Completing the square for a cosh-type well on the line

(a) A particle on the line has H = −d²/dx² + V with V = (1/4) cosh⁴x + 4 sech²x − 4 sech⁶x (ħ²/2m = 1). E₀ is its lowest energy. Bound E₀ from below by factorizing H, and from above by a trial state.
(b) As in (a), with V = cosh⁴x + 4 sech²x − 4 sech⁶x.

Bounds are rounded outwards (lower ones down, upper ones up). Gaps, and the percentages by which bounds miss, come from the rounded numbers as printed.

(a) The ground state has no node, so work among even states. Put y = sech²x ∈ (0, 1], so that y′ = −2y tanh x, tanh²x = 1 − y and V = 1/(4y²) + 4y − 4y³.

For real W(x), integrating ‖ψ′ + Wψ‖² by parts gives H = A†A + U, with A = d/dx + W and U = V + W′ − W². As A†A ≥ 0, E₀ ≥ inf U, and a number lies under U if the difference can be written with no negative term.

With W = a tanh x, U = 1/(4y²) − a² + (a² + a + 4)y − 4y³, and inf U is largest near a = 1.65. For W = (49/30) tanh x,
  W′ = 49y/30 and W² = 2401/900 − 2401y/900
  U = 1/(4y²) − 2401/900 + 7471y/900 − 4y³
  y²(U − 47/25) = 1/4 − 4093y²/900 + 7471y³/900 − 4y⁵ = (1 − y)[y(y − 9/20)²(38/5 + 4y) + (389/225)(y − 3/8)² + 17/4800 + 13y/3000] + 1/300 ≥ 0
so E₀ ≥ 47/25 = 1.88.

With W = (a/y + by) tanh x, U = (1/4 − a²)/y² + (a² + 2a)/y − 2ab − a + (2ab − 2b + 4)y + (3b − b²)y² + (b² − 4)y³, and inf U is largest near a = 0.500 and b = 1.37. For W = (1/(2y) + 11y/8) tanh x,
  W′ = 1/y − 1/2 − 11y/4 + 33y²/8 and W² = 1/(4y²) − 1/(4y) + 11/8 − 11y/8 + 121y²/64 − 121y³/64
  U = 5/(4y) − 15/8 + 21y/8 + 143y²/64 − 135y³/64
  y(U − 101/48) = 5/4 − 191y/48 + 21y²/8 + 143y³/64 − 135y⁴/64 = (y − 2/3)²[(1 − y)(43/16 + 135y/64) + 5/48] + 1/108 ≥ 0
so E₀ ≥ 101/48 > 2.104.

Upper bound. The mean energy of any trial state is at least E₀. The state ψ = (sech x)^a has ⟨yⁿ⁺¹⟩/⟨yⁿ⟩ = 2(a + n)/(2a + 2n + 1), and kinetic energy a²/(2a + 1). So ⟨H⟩ = a²/(2a + 1) + (2a − 1)(2a − 3)/(16(a − 1)(a − 2)) + 8a/(2a + 1) − 32a(a + 1)(a + 2)/((2a + 1)(2a + 3)(2a + 5)), which has a minimum near a = 2.72, and a = 3 gives E₀ ≤ 9/7 + 15/32 + 24/7 − 640/231 = 17833/7392 < 2.413.

A more flexible state does better. Take ψ = (1 − y/2)φ with φ = sech³x, so that ψ′/φ = (5y/2 − 3) tanh x. Averaging over the normalized φ², ⟨yⁿ⁺¹⟩/⟨yⁿ⟩ = 2(n + 3)/(2n + 7), so ⟨1/y²⟩ = 15/8, ⟨1/y⟩ = 5/4, ⟨y⟩ = 6/7, ⟨y²⟩ = 16/21, ⟨y³⟩ = 160/231, ⟨y⁴⟩ = 640/1001 and ⟨y⁵⟩ = 256/429. Then
  norm = ⟨1 − y + y²/4⟩ = 1 − 6/7 + 4/21 = 1/3
  kinetic = ⟨9 − 24y + 85y²/4 − 25y³/4⟩ = 9 − 144/7 + 340/21 − 1000/231 = 67/231
  potential = ⟨1/(4y²) − 1/(4y) + 1/16 + 4y − 4y² − 3y³ + 4y⁴ − y⁵⟩ = 15/32 − 5/16 + 1/16 + 24/7 − 64/21 − 160/77 + 2560/1001 − 256/429 = 1405/2912
and E₀ ≤ (67/231 + 1405/2912)/(1/3) = 74237/32032 < 2.318.

So 2.104 ≤ E₀ ≤ 2.318, a gap of 11% of the zero-point energy (1.99). Numerically (uncertified) E₀ ≈ 2.2405. On the same scale the lower bounds 1.880 and 2.104 miss it by 18% and 6.9%, and the upper bounds 2.413 and 2.318 by 8.7% and 3.9%. In the numerical state, and for the last W, ⟨A†A⟩ makes up 15% of E₀ − 101/48 and ⟨U − 101/48⟩ the other 85%.

(b) Put y = sech²x ∈ (0, 1], so that y′ = −2y tanh x, tanh²x = 1 − y and V = 1/y² + 4y − 4y³.

With W = a tanh x, U = 1/y² − a² + (a² + a + 4)y − 4y³, and inf U is largest near a = 2.41. For W = (12/5) tanh x,
  W′ = 12y/5 and W² = 144/25 − 144y/25
  U = 1/y² − 144/25 + 304y/25 − 4y³
  y²(U − 17/5) = 1 − 229y²/25 + 304y³/25 − 4y⁵ = (1 − y)[y(y − 2/3)²(28/3 + 4y) + (188/75)(y − 5/8)² + (1/48 − 2y/135)] ≥ 0
so E₀ ≥ 17/5 = 3.4.

Upper bound. The state ψ = (sech x)^a has ⟨yⁿ⁺¹⟩/⟨yⁿ⟩ = 2(a + n)/(2a + 2n + 1), and kinetic energy a²/(2a + 1). So ⟨H⟩ = a²/(2a + 1) + (2a − 1)(2a − 3)/(4(a − 1)(a − 2)) + 8a/(2a + 1) − 32a(a + 1)(a + 2)/((2a + 1)(2a + 3)(2a + 5)), which has a minimum near a = 3.44, and a = 7/2 gives E₀ ≤ 49/32 + 8/5 + 7/2 − 231/80 = 599/160 < 3.744.

A more flexible state does better. Take ψ = (1 − y/2)φ with φ = (sech x)^(9/2), so that ψ′/φ = (13y/4 − 9/2) tanh x. Averaging over the normalized φ², ⟨yⁿ⁺¹⟩/⟨yⁿ⟩ = (2n + 9)/(2(n + 5)), so ⟨1/y²⟩ = 48/35, ⟨1/y⟩ = 8/7, ⟨y⟩ = 9/10, ⟨y²⟩ = 33/40, ⟨y³⟩ = 429/560, ⟨y⁴⟩ = 1287/1792 and ⟨y⁵⟩ = 2431/3584. Then
  norm = ⟨1 − y + y²/4⟩ = 1 − 9/10 + 33/160 = 49/160
  kinetic = ⟨81/4 − 99y/2 + 637y²/16 − 169y³/16⟩ = 81/4 − 891/20 + 21021/640 − 72501/8960 = 813/1792
  potential = ⟨1/y² − 1/y + 1/4 + 4y − 4y² − 3y³ + 4y⁴ − y⁵⟩ = 48/35 − 8/7 + 1/4 + 18/5 − 33/10 − 1287/560 + 1287/448 − 2431/3584 = 12093/17920
and E₀ ≤ (813/1792 + 12093/17920)/(49/160) = 2889/784 < 3.685.

So 3.400 ≤ E₀ ≤ 3.685, a gap of 11% of the zero-point energy (2.64). Numerically (uncertified) E₀ ≈ 3.6440. On the same scale the lower bound misses it by 9.2%, and the upper bounds 3.744 and 3.685 by 3.8% and 1.6%. In the numerical state, ⟨A†A⟩ makes up 36% of E₀ − 17/5 and ⟨U − 17/5⟩ the other 64%.